Does a sum of classical squares stay positive?

(a) On the line, with [x, p] = i, let H be the Weyl-ordered operator with the symbol h = (4x² + p²)² + (1/2)(p² − 1)². Prove or refute the claim H ≥ 0, and enclose E₀, the infimum of ⟨H⟩.
(b) As in (a), with h = (4x² + p² − 2)² + (1/2)(p² − 1)².

Bounds are rounded outwards (lower ones down, upper ones up). Gaps and percentages come from the rounded numbers as printed.

(a) Expanded, h = 16x⁴ + 8x²p² + 3p⁴/2 − p² + 1/2. Weyl ordering turns x²p² into px²p − 1/2. So H = (3/2)p⁴ + 8px²p − p² + 16x⁴ − 7/2.

H is real, so take ψ real. Products are reduced by parts: ∫fψψ′ = −½∫f′ψ², ∫fψ′ψ″ = −½∫f′ψ′² and ∫fψψ″ = ∫(½f″ψ² − fψ′²).

The squares
  (3/2)‖ψ″ − (8/3)x²ψ + (5/3)ψ‖² = ⟨(3/2)p⁴ + 8px²p − 5p² + (32/3)x⁴ − (40/3)x² − 23/6⟩
  (16/3)‖x²ψ − (1/4)ψ‖² = ⟨(16/3)x⁴ − (8/3)x² + 1/3⟩
  4‖ψ′ + 2xψ‖² = ⟨4p² + 16x² − 8⟩
add up to ⟨H − 8⟩, so E₀ ≥ 8.

The state e^(−9x²/10) has ⟨p⁴⟩ = 243/100, ⟨px²p⟩ = 3/4, ⟨p²⟩ = 9/10 and ⟨x⁴⟩ = 25/108, so E₀ ≤ 729/200 + 6 − 9/10 + 100/27 − 7/2 = 48323/5400 < 8.95.

So 8.00 ≤ E₀ ≤ 8.95, a gap of 11% of |E₀|. Numerically (uncertified) E₀ ≈ 8.917. On the same scale the lower bound misses it by 10%, and the upper by 0.37%. The claim holds here. It can fail: the symbol x²p² gives px²p − 1/2, whose infimum is −1/4.

(b) Expanded, h = 16x⁴ + 8x²p² + 3p⁴/2 − 16x² − 5p² + 9/2. So H = (3/2)p⁴ + 8px²p − 5p² + 16x⁴ − 16x² + 1/2.

The squares
  (3/2)‖ψ″ − (8/3)x²ψ + (5/3)ψ‖² = ⟨(3/2)p⁴ + 8px²p − 5p² + (32/3)x⁴ − (40/3)x² − 23/6⟩
  (16/3)‖x²ψ − (1/4)ψ‖² = ⟨(16/3)x⁴ − (8/3)x² + 1/3⟩
add up to ⟨H − 4⟩, so E₀ ≥ 4.

The state e^(−7x²/8) has ⟨p⁴⟩ = 147/64, ⟨px²p⟩ = 3/4, ⟨p²⟩ = 7/8, ⟨x⁴⟩ = 12/49 and ⟨x²⟩ = 2/7, so E₀ ≤ 441/128 + 6 − 35/8 + 192/49 − 32/7 + 1/2 = 30841/6272 < 4.918.

So 4.000 ≤ E₀ ≤ 4.918, a gap of 19% of |E₀|. Numerically (uncertified) E₀ ≈ 4.8875. On the same scale the lower bound misses it by 18%, and the upper by 0.62%. The claim holds here.